A ring of 16 squares around 1/3 of a flux quantum

A B C D E
F ○ ○ ○ G
H I J ○ K
L M N O P

A flux f = 1/3 threads the hole ○, and the lettered unit squares are field-free, with Neumann walls. Bound the lowest eigenvalue λ₁ of the continuum magnetic Laplacian.

Bounds, including those on the difference between two levels, are rounded outwards (lower ones down, upper ones up). Gaps and that difference come from the printed bounds.

For an upper bound, let ψ have constant modulus, and let its phase change only across the strips from the hole to the outside: B, C, D, F, G, K and O of length 1; IM and JN of length 2; HIJ of length 3. They cross at right angles in I and J, and add like resistors, to Σ1/length = 25/3, so λ₁ ≤ (2π/3)²/(16×25/3) ≤ 0.0329.

From below, split ψ into its means on the squares and a remainder, which costs at least π². That gives 1/λ₁ ≤ 1/a + 1/π², where a is the lowest level of the squares' graph Laplacian, with the phase 2π/3 on NO. Less 0.0215, that matrix has these Gaussian pivots:

square | neighbours | diagonal | pivot
A | B F | 1.9785 | 1.978
B | A C | 1.9785 | 1.473
C | B D | 1.9785 | 1.300
D | C E | 1.9785 | 1.209
E | D G | 1.9785 | 1.151
F | A H | 1.9785 | 1.110
G | E K | 1.9785 | 1.078
H | F I L | 2.9785 | 2.051
I | H J M | 2.9785 | 2.491
J | I N | 1.9785 | 1.577
K | G P | 1.9785 | 1.035
L | H M | 1.9785 | 1.362
M | I L N | 2.9785 | 1.328
N | J M O | 2.9785 | 0.917
O | N P | 1.9785 | 0.888
P | K O | 1.9785 | 0.00016

All 16 are positive, so a > 0.0215 and λ₁ ≥ 0.0214. On Crouzeix–Raviart triangles of diameter h:

h | edges | Liu's bound | linear Ritz | gap/Ritz | time
1 | 110 | 0.0233 | 0.0277 | 16% | 10 ms
1/2 | 412 | 0.0243 | 0.0261 | 6.9% | 30 ms
1/4 | 1592 | 0.02484 | 0.02552 | 2.7% | 60 ms
1/8 | 6256 | 0.02503 | 0.02531 | 1.1% | 0.3 s

Given Liu's bound on a higher level, Lehmann–Goerisch with quartic elements encloses two.

f | graph bound | given | λ₁ | λ₂ | strips' bound
1/16 | 0.000775 | λ₃ ≥ 0.296 | 0.0009100 to 0.0009101 | 0.1926 to 0.1927 | 3π²/25600 ≤ 0.00116
1/8 | 0.00309 | λ₃ ≥ 0.317 | 0.003632 to 0.003633 | 0.1752 to 0.1753 | 3π²/6400 ≤ 0.00463
1/4 | 0.0121 | λ₃ ≥ 0.375 | 0.01438 to 0.01439 | 0.1344 to 0.1345 | 3π²/1600 ≤ 0.0186
1/3 | 0.0214 | λ₃ ≥ 0.417 | 0.02516 to 0.02517 | 0.1089 to 0.1090 | π²/300 ≤ 0.0329
3/8 | 0.0267 | λ₃ ≥ 0.437 | 0.03138 to 0.03139 | 0.09743 to 0.09745 | 27π²/6400 ≤ 0.0417
7/16 | 0.0347 | λ₃ ≥ 0.463 | 0.04073 to 0.04074 | 0.08296 to 0.08297 | 147π²/25600 ≤ 0.0567
1/2 | 0.0392 | λ₃ ≥ 0.475 | 0.04584 to 0.04585 | 0.07613 to 0.07614 | 3π²/400 ≤ 0.0741

At f = 1/2 they avoid crossing by 0.0302 to 0.0303, and the lower quartic state has these probabilities, in percent and uncertified:

 5.6  3.3  1.1  0.1  0.2
 7.8    ○    ○    ○  1.2
10.2 10.7 10.7    ○  3.4
11.2 11.0 10.1  7.8  5.6